Bose–Bose mixture on the chain of linked squares at filling 1/4 + 1/4

Each site of the infinite chain of linked squares (rings ABAB, each joined to the next by a link between A sites) holds any number of bosons a and b, with n = n_a + n_b. An A site (1/2 of all) has 2 ring bonds and 1 link bond, and a B site has 2 ring bonds.
H = −Σ_ring K_ij − ¼ Σ_link K_ij + Σ u_i, with K_ij = a_i†a_j + b_i†b_j + h.c. and u = 6n_a(n_a − 1) + 6n_b(n_b − 1) − 6n_a n_b.
Bound e, the lowest energy per site at mean density ⟨n_a⟩ = 1/4 and ⟨n_b⟩ = 1/4.

Bounds and percentage ranges are rounded outwards (lower ends down, upper ends up). Gaps and other percentages come from the printed numbers.

Anderson's bound writes H as a sum of overlapping cluster Hamiltonians h, each at least its lowest level. A chemical potential handles the density: replacing u by v = u + 4.1n shifts e by 2.05. Each h conserves N = Σ n, so small N can be diagonalized (levels at or near the minimum are rounded down, to certified floors). For the tail of large N, h is bounded by a sum of one-site floors, since ±K_ij ≤ n_i + n_j, and minimizing over the composition gives u ≥ (3/2)n² − 6n.
A ring bond, from A to B, has h = −K₁₂ + (4/9)v₁ + ½v₂. On |0, ab⟩, |b, a⟩, |a, b⟩, |ab, 0⟩ it is [1.1, −1, −1, 0; −1, 697/180, 0, −1; −1, 0, 697/180, −1; 0, −1, −1, 44/45]. For N = 0…5 the lowest levels, with their (N_a, N_b), are 0, 0.93 (1, 0), 0.002 (1, 1), 1.237 (2, 1), 0.779 (2, 2), 3.875 (3, 2). For whole n the floor is (2/3)n² − (83/45)n ≥ 2n − 83/15 on A and 0.75n² − 1.95n ≥ 2n − 5.1 on B, so h ≥ 2N − 319/30, which is at least 1.3666 from N = 6 on.
A link bond has h = −¼K₁₂ + (1/9)(v₁ + v₂). On |a, b⟩, |ab, 0⟩ (symmetrized) it is [41/45, −1/2; −1/2, 11/45]. For N = 0…5 the lowest levels, with their (N_a, N_b), are 0, 0.206 (1, 0), −0.0232 (1, 1), 0.258 (2, 1), 0.148 (2, 2), 0.863 (3, 2). For whole n the floor is (1/6)n² − (83/180)n ≥ 0.6n − 101/60 on each end, so h ≥ 0.6N − 101/30, which is at least 0.2333 from N = 6 on.
So e ≥ −2.05 + 0 + 1/4 × (−0.0232) ≥ −2.056.

For the star of bonds around an A site, let h be 0.78u + 2.73n at the centre, plus the mean of 0.28u + 1.26n − 1.06K over its 2 ring neighbours, plus 0.04u + 0.15n − 0.125K for its link neighbour. For N = 0…3 the lowest levels, with their (N_a, N_b), are 0, 0.139 (1, 0), 0.005 (1, 1), 0.131 (2, 1), and none is below 0.034 from there to N = 16. For whole n the floor is 1.17n² − 3.135n ≥ 0.6n − 2.79 on the centre, 0.21n² − 0.74n ≥ 0.6n − 2.13 on each of 2 tips and 0.06n² − 0.215n ≥ 0.6n − 2.765 on one tip, so h ≥ 0.6N − 9.815, which is at least 0.385 from N = 17 on.
For the star of bonds around a B site, let h be 0.72u + 2.51n at the centre, plus the mean of 0.18u + 0.89n − 0.94K over its 2 ring neighbours. For N = 0…5 the lowest levels, with their (N_a, N_b), are 0, 0.25 (1, 0), −0.0097 (1, 1), 0.193 (2, 1), 0.059 (2, 2), 0.393 (3, 2), and none is below 0.373 from there to N = 12. For whole n the floor is 1.08n² − 2.75n ≥ 1.2n − 3.58 on the centre and 0.135n² − 0.565n ≥ 1.2n − 5.74 on each of 2 tips, so h ≥ 1.2N − 15.06, which is at least 0.54 from N = 13 on.
The stars add up to H with u replaced by u + 3.77n, so e ≥ −1.885 + 1/2 × 0 + 1/2 × (−0.0097) ≥ −1.890.

Trial states bound e from above. The best Gutzwiller product of one-site states that was found without phase separation has probabilities P(0), P(1), … ≈ 0.670, 0.132, 0.193, 0.005, <0.001, … with |⟨a⟩| = 0.36 and |⟨b⟩| = 0.36 on A, and 0.708, 0.120, 0.169, 0.003, <0.001, … with |⟨a⟩| = 0.34 and |⟨b⟩| = 0.34 on B. From its unrounded amplitudes, on-site energy −1.076 and hopping −0.518 give e ≤ −1.594. Products of clusters of 2 sites, holding 1/2 of the ring bonds, give −1.663. Matrix-product states of bond dimension 2, 4 and 8 give −1.690, −1.796 and −1.825. Gathering everything into a matrix-product state of density 1, with the rest empty, gives 1/2 × (−3.570), or e ≤ −1.785.

In the table, a cluster's bonds first have equal weights within a class, each with its share of its ends. Then each u, n_a, n_b and bond gets its own weight. The chemical potential is optimized for every entry. Sectors up to the listed N (lower for a row's smaller clusters) are certified one by one, on symmetric states, which hold the lowest level by Perron–Frobenius. An asterisk means that the tail's floor is reached, so a higher N could do better. Gaps from the reweighted bounds to −1.825 are relative to T = 0.619, the size of the hopping energy in the matrix-product state.
clusters | sites | N ≤ | states in the largest sector | e ≥ (equal) | e ≥ (reweighted) | gap | seconds
bonds | 2, 2 | 18 | 100 | −2.055 | −2.053 | 37% | 2
pairs of adjacent bonds of one class + link bonds | 3, 3, 2 | 12 | 400 | −1.953 | −1.920 | 15% | 6
stars | 4, 3 | 15 | 10150 | −1.917 | −1.886* | 9.9% | 24
4-rings + link bonds | 4, 2 | 12 | 1896 | −1.888 | −1.876 | 8.2% | 4

Once averaged over the lattice's symmetries, a state has the same ⟨n⟩, ⟨u⟩ and ⟨K⟩ throughout each class, and reweighting exploits that. The optimum of the equally weighted 4-rings + link bonds has these uncertified averages:
part | averages | its best share of the class's u or K
α: 2 A sites of degree 2 | ⟨n⟩ = 0.52, ⟨u⟩ = −1.25 | 0.87
β: 2 B sites of degree 2 | ⟨n⟩ = 0.43, ⟨u⟩ = −0.99 | 1.00
4 ring bonds α–β | ⟨K⟩ = 0.60 | 1.00
γ: 2 A sites of degree 1 | ⟨n⟩ = 1.00, ⟨u⟩ = −2.33 | 0.13
1 link bond γ–γ | ⟨K⟩ = 1.66 | 1.00
After reweighting, ⟨u⟩ = −1.39 on A sites, ⟨u⟩ = −0.97 on B sites, ⟨K⟩ = 0.64 on ring bonds and ⟨K⟩ = 0.90 on link bonds. Leaving the weights of n or of u unoptimized gives −1.878 or −1.876. With all weights free, also making equivalent sites agree on every P(n) up to n = 4 adds nothing visible. Thus −1.876 ≤ e ≤ −1.825, and the Gutzwiller bound is too high by 37% to 46% of T.

With the hopping scaled by s, using reweighted pairs of adjacent bonds of one class + link bonds:
s | e ≥ | Gutzwiller e ≤
1/4 | −1.527 | −1.499
1/2 | −1.610 | −1.499
3/4 | −1.745 | −1.504
5/4 | −2.123 | −1.747
3/2 | −2.343 | −1.933
2 | −2.815 | −2.354
As e is concave in s, the true hopping energy at s = 1 is at least (−2.815 + 1.825)/1 = −0.99 and at most (−1.825 + 1.61)/0.5 = −0.43.